A two-electron CdSe quantum dot in a magnetic field

Two electrons move in a continuous plane with ħω₀ = 10 meV of parabolic confinement and a perpendicular field of 6 T. CdSe is modelled by one band with m* = 0.13, dielectric constant 9.5 and |g*| = 0.7, taking 1 hartree = 27211.4 meV and μ_B = 0.057884 meV/T as exact. Is the ground state a singlet or a triplet?

Bounds on ε, on energies and on the fields at which levels change order are rounded outwards (lower ones down, upper ones up). Percentages come from the printed bounds.

In meV, ½ħω_c = 0.057884 × 6/0.13 = 2.6715692, ħω = √(10² + 2.6715692²) = 10.350714, and the effective hartree is 27211.4 × 0.13/9.5² = 39.196476. So the relative motion is p² + r²/4 + λ/r with λ = √(39.196476/10.350714) = 1.9459799. If λ/r raises its lowest level of angular momentum m by ε, the energy is 10.350714(2 + m + ε) − 2.6715692m, less 0.7 × 0.057884 × 6 = 0.2431128 for the triplets of odd m. Only m ≥ 0 can win.

In the free state, Bazley gives ε ≥ min(λ/⟨r⟩, 2), and first order ε ≤ λ⟨r⟩/(2m + 1). The tangent 1/r ≥ 3/2a − r²/2a³ leaves an oscillator.
m | ⟨r⟩ | Bazley | a | tangent | first order
0 | √(π/2) | 1.552 | 1.8 | 1.6216 + 1(√0.3327 − 1), so 1.198 | 2.439
1 | (3/2)√(π/2) | 1.035 | 2.2 | 1.3268 + 2(√0.6345 − 1), so 0.919 | 1.220
2 | (15/8)√(π/2) | 0.828 | 2.6 | 1.1227 + 3(√0.7786 − 1), so 0.769 | 0.915

Now let f be that state times n powers of r. Rayleigh–Ritz gives upper bounds, and the inner projection λ/r ≥ λ|g⟩⟨g|r|g⟩⁻¹⟨g|, on the functions g = (free Hamiltonian − energy)f, gives lower ones.
m | at λ = 0 | simple bounds | n = 8
0 | 20.701 | [36.765, 45.947] | [38.14781, 38.14782]
1 | 28.137 | [38.850, 40.766] | [39.66206, 39.66207]
2 | 36.060 | [44.630, 45.531] | [45.12257, 45.12258]
The tangent at a = 2.9 puts m = 3 above 50.467 even with the Zeeman term, and rises by about 6.8 for each further m. So the ground state is the m = 0 singlet, with the m = 1 triplet 1.51424 to 1.51426 meV higher. Of the listed m, the simple bounds would leave m = 0 and 1 open.

The first five m have these energies at other fields, where a higher m may lie lower.
B (T) | ħω | λ | m = 0 | m = 1 | m = 2 | m = 3 | m = 4
0 | √(100 + 0²) = 10.00 | 1.980 | [37.075, 37.076] | [41.311, 41.312] | [48.901, 48.902] | [57.547, 57.548] | [66.660, 66.661]
1.5 | √(100 + 0.6679²) = 10.02 | 1.978 | [37.143, 37.144] | [40.663, 40.664] | [47.665, 47.666] | [55.603, 55.604] | [64.129, 64.130]
3 | √(100 + 1.336²) = 10.09 | 1.971 | [37.347, 37.348] | [40.175, 40.176] | [46.626, 46.627] | [53.897, 53.898] | [61.880, 61.881]
9 | √(100 + 4.0074²) = 10.773 | 1.907 | [39.432, 39.433] | [39.723, 39.724] | [44.330, 44.331] | [49.320, 49.321] | [55.526, 55.527]
12 | √(100 + 5.343²) = 11.34 | 1.859 | [41.140, 41.141] | [40.290, 40.291] | [44.168, 44.169] | [48.223, 48.224] | [53.754, 53.755]
18 | √(100 + 8.015²) = 12.82 | 1.749 | [45.553, 45.554] | [42.632, 42.633] | [45.359, 45.360] | [47.874, 47.875] | [52.389, 52.390]

These selected pairs of levels provably change order:
m | n | between (T) | width/upper end | time
0 and 1 | 2 | 9.44 and 10.04 | 6.0% | 0.26 s
0 and 1 | 3 | 9.7436 and 9.7476 | 0.041% | 0.24 s
0 and 1 | 4 | 9.74453 and 9.74466 | 0.0013% | 0.21 s
0 and 1 | 6 | 9.74455 and 9.74456 | 0.00010% | 0.20 s
1 and 3 | 8 | 37.36519 and 37.36520 | 2.7×10⁻⁵% | 0.26 s
1 and 2 | 8 | 51.77730 and 51.77731 | 1.9×10⁻⁵% | 0.31 s